Matching powers in a factorization for a five-term power-law potential in three dimensions

(a) A particle in three dimensions has H = −∇² + V with V = 9r⁴/4 + 6r³ + 17r²/2 − 3r − 23/(4r) (ħ²/2m = 1). E₀ is its lowest energy with angular momentum ℓ = 1. Choose the factorization so as to cancel as much of V as possible. Does it give E₀ exactly?
(b) As in (a), with V = 9r⁴/4 + 6r³ + 17r²/2 − 3r − 9/(2r).

Bounds are rounded outwards (lower ones down, upper ones up). Gaps and percentages come from the rounded numbers as printed.

(a) Writing ψ = rYf(r), with Y a spherical harmonic, makes f a radial function in 5 dimensions, with ∇²f = f″ + 4f′/r and weight r⁴.

For real W(r), integrating ‖f′ + Wf‖² by parts gives H = A†A + U, with A = d/dr + W and U = V + div W − W², where div W = W′ + 4W/r (it is enough to treat f that vanish near r = 0). As A†A ≥ 0, E₀ ≥ inf U, and a number lies under U if the difference can be written with no negative term. Take W = ar² + br + k, and cancel the coefficients in U of
  r⁴: 9/4 − a² = 0, take a = 3/2
  r³: 6 − 2ab = 6 − 3b = 0, so b = 2
  r²: −2ak − b² + 17/2 = 9/2 − 3k = 0, so k = 3/2

With W = 3r²/2 + 2r + 3/2,
  div W = 9r + 10 + 6/r and W² = 9r⁴/4 + 6r³ + 17r²/2 + 6r + 9/4
  U = 31/4 + 1/(4r)
  r(U − 31/4) = 1/4 ≥ 0
so E₀ ≥ 31/4 = 7.75, though not with equality, as U isn't constant.

It pays to cancel less. For W = 37r²/25 + 41r/20 + 36/25,
  div W = 222r/25 + 41/4 + 144/(25r) and W² = 1369r⁴/625 + 1517r³/250 + 84649r²/10000 + 738r/125 + 1296/625
  U = 149r⁴/2500 − 17r³/250 + 351r²/10000 − 3r/125 + 20441/2500 + 1/(100r)
  r(U − 327/40) = 149r⁵/2500 − 17r⁴/250 + 351r³/10000 − 3r²/125 + 7r/5000 + 1/100 = r(r − 2/3)²(149r²/2500 + 43r/3750 + 239/10000) + (187/67500)(r − 1245/748)² + 2087/897600 ≥ 0
so E₀ ≥ 327/40 = 8.175.

Upper bound. The mean energy of any trial state is at least E₀. The state f = e^(−a²r²/2) has ⟨rⁿ⁺²⟩/⟨rⁿ⟩ = (n + 5)/(2a²) and ⟨r⟩ = 8/(3√π·a), and kinetic energy 5a²/2. So ⟨H⟩ = 5a²/2 + 315/(16a⁴) + 48/(√π·a³) + 85/(4a²) − 8/(√π·a) − 23a/(3√π), which has a minimum near a = 2.28, and a = 7/3 gives E₀ ≤ 245/18 + 3645/5488 + 1296/(343√π) + 765/196 − 24/(7√π) − 161/(9√π) < 8.284.

So 8.175 ≤ E₀ ≤ 8.284, a gap of 0.83% of the kinetic energy (13.1). Numerically (uncertified) E₀ ≈ 8.1886. On the same scale the lower bounds 7.750 and 8.175 miss it by 3.3% and 0.10%, and the upper by 0.73%.

(b) Take W = ar² + br + k, and cancel the coefficients in U of
  r⁴: 9/4 − a² = 0, take a = 3/2
  r³: 6 − 2ab = 6 − 3b = 0, so b = 2
  r²: −2ak − b² + 17/2 = 9/2 − 3k = 0, so k = 3/2

With W = 3r²/2 + 2r + 3/2,
  div W = 9r + 10 + 6/r and W² = 9r⁴/4 + 6r³ + 17r²/2 + 6r + 9/4
  U = 31/4 + 3/(2r)
  r(U − 31/4) = 3/2 ≥ 0
so E₀ ≥ 31/4 = 7.75, though not with equality, as U isn't constant.

It pays to cancel less. For W = 13r/3 + 1/(4r),
  div W = 65/3 + 3/(4r²) and W² = 169r²/9 + 13/6 + 1/(16r²)
  U = 9r⁴/4 + 6r³ − 185r²/18 − 3r + 39/2 − 9/(2r) + 11/(16r²)
  r²(U − 59/6) = 9r⁶/4 + 6r⁵ − 185r⁴/18 − 3r³ + 29r²/3 − 9r/2 + 11/16 = (r − 3/4)²[(r − 1/3)²(9r²/4 + 87r/8 + 253/27) + 193r/648 + 44/243] + 257r⁴/1728 + 79r³/3456 ≥ 0
so E₀ ≥ 59/6 > 9.83.

Upper bound. The state f = e^(−a²r²/2) has ⟨rⁿ⁺²⟩/⟨rⁿ⟩ = (n + 5)/(2a²) and ⟨r⟩ = 8/(3√π·a), and kinetic energy 5a²/2. So ⟨H⟩ = 5a²/2 + 315/(16a⁴) + 48/(√π·a³) + 85/(4a²) − 8/(√π·a) − 6a/√π, which has a minimum near a = 2.22, and a = 9/4 gives E₀ ≤ 405/32 + 560/729 + 1024/(243√π) + 340/81 − 32/(9√π) − 27/(2√π) < 10.38.

So 9.83 ≤ E₀ ≤ 10.38, a gap of 4.4% of the kinetic energy (12.4). Numerically (uncertified) E₀ ≈ 10.340. On the same scale the lower bounds 7.75 and 9.83 miss it by 21% and 4.1%, and the upper by 0.32%.